Lowest energy at 6 flux quanta per cell in an oblique lattice with plane group p2

A spinless charge in the infinite plane has H = (−i∇ − A)² + V, with

V = 0.3 C₁ + 0.2 C₂
C₁ = cos y
C₂ = cos(x + y)

The coordinates are the phases bᵢ·r of the cell's reciprocal basis, so ∇² = ∂x² + 0.5∂x∂y + 2∂y², with energies in units of ħ²b₁²/2m. Reciprocal vectors G = (h, j) have integer entries, and |G|² = h² + 0.5hj + 2j². Lengths are in units of 1/b₁. The field B = curl A is uniform, and B times the cell's area is 2π × 6. Bound the bottom E₀ of the spectrum.

Bounds are rounded outwards (lower ones down, upper ones up) unless marked ≈, and the factors exp(−X/2) and √(1 − exp(−X)) below are rounded up. Percentages come from the printed numbers.

The cell's area is 4π²/√1.9375, so B ≈ 1.3292058, and without V the Landau levels are (2n + 1)B. Term by term, V ≥ v = −(0.3×1 + 0.2×1) = −0.5. Hence E₀ ≥ B + v ≥ 0.829. By the diamagnetic inequality, E₀ is also at least its value with no field, which plane waves put above −0.029. To mix the two, let K = (−i∇ − A)² ≥ B and write H = 0.9K + (0.1K + V). The bracket is at least the bottom of −0.1∇² + V, which plane waves put above −0.217. So E₀ ≥ 0.9B − 0.217 ≥ 0.979, better than either.

Let P project on the lowest Landau level. It turns a wave exp(iG·r) into exp(−X/2) times a unitary, with X = |G|²/2B. These are the waves of V and V²:

wave | G² | sum of coefficients' sizes ≤ | X | exp(−X/2) ≤
C₁ | 2 | 1 | 0.752 | 0.687
C₂ | 3.5 | 1 | 1.317 | 0.518
C₃ = cos x | 1 | 1 | 0.376 | 0.829
C₄ = cos 2y | 8 | 1 | 3.01 | 0.223
C₅ = cos(x + 2y) | 10 | 1 | 3.76 | 0.153
C₆ = cos(2x + 2y) | 14 | 1 | 5.27 | 0.072

So ‖PVP‖ ≤ 0.3×0.687 + 0.2×0.518 = 0.3097. Each wave leaks out of the level with amplitude √(1 − exp(−X)), so the squared coupling to higher levels is at most (0.3×0.728 + 0.2×0.856)² ≤ 0.152. It's also at most ‖PV²P‖, and
V² = 0.065 + 0.06 C₃ + 0.045 C₄ + 0.06 C₅ + 0.02 C₆
makes that at most 0.065 + 0.06×0.829 + 0.045×0.223 + 0.06×0.153 + 0.02×0.072 ≤ 0.136. The two blocks of H are at least B − 0.3097 ≥ 1.0195 and 3B + v ≥ 3.4876. The 2×2 matrix with that diagonal and squared coupling 0.136 gives E₀ ≥ 0.965, which is no improvement. From above, the level's Gaussian state damps each wave by exp(−X). Centred at (0, 1)π, where C₁ ≈ −1.00 and C₂ ≈ −1.00, it gives E₀ ≤ 1.135.

The unitaries for (1, 0) and (0, 1) commute up to exp(±2πi × 1/6), so they reduce to 6×6 clock and shift matrices, times phases exp(iθ₁) and exp(iθ₂). Now let P keep N levels. At each θ, Ritz's method gives an upper bound. Any E < (2N + 1)B + v is a lower one if no eigenvalue falls below it on subtracting [PV²P − (PVP)²]/[(2N + 1)B + v − E] (Schur). The best state's energy is stationary in θ, so a grid of half-spacing δ misses it by at most ½Σ|V(G)|(|h| + |j|)²δ² ≈ 0.550δ², an allowance that the lower bounds include.

N | (2N + 1)B + v | E₀ ≥ | E₀ ≤ | width/(B − E₀) | allowance for θ | time
1 | 3.49 | 1.065 | 1.084 | 7.4% | 0.00047 | 0.2 s
2 | 6.15 | 1.0724 | 1.0775 | 2.0% | 5.2×10⁻⁵ | 0.5 s
4 | 11.46 | 1.07326 | 1.07348 | 0.086% | 5.2×10⁻⁵ | 0.8 s
8 | 22.10 | 1.073283 | 1.073336 | 0.021% | 5.2×10⁻⁵ | 1.6 s

So 1.073283 ≤ E₀ ≤ 1.073336, and the lattice lowers the energy by between 0.255869 and 0.255923. The lowest level's upper bound alone finds 96% of the proved 0.255869. At other fields:

flux quanta | B | E₀ | B − E₀
0 | 0 | [−0.029, −0.028] | [0.028, 0.029]
3 | 0.6646 | [0.497, 0.499] | [0.165, 0.168]
6 | 1.3292058 | [1.073283, 1.073336] | [0.255869, 0.255923]
12 | 2.6584 | [2.308, 2.310] | [0.348, 0.351]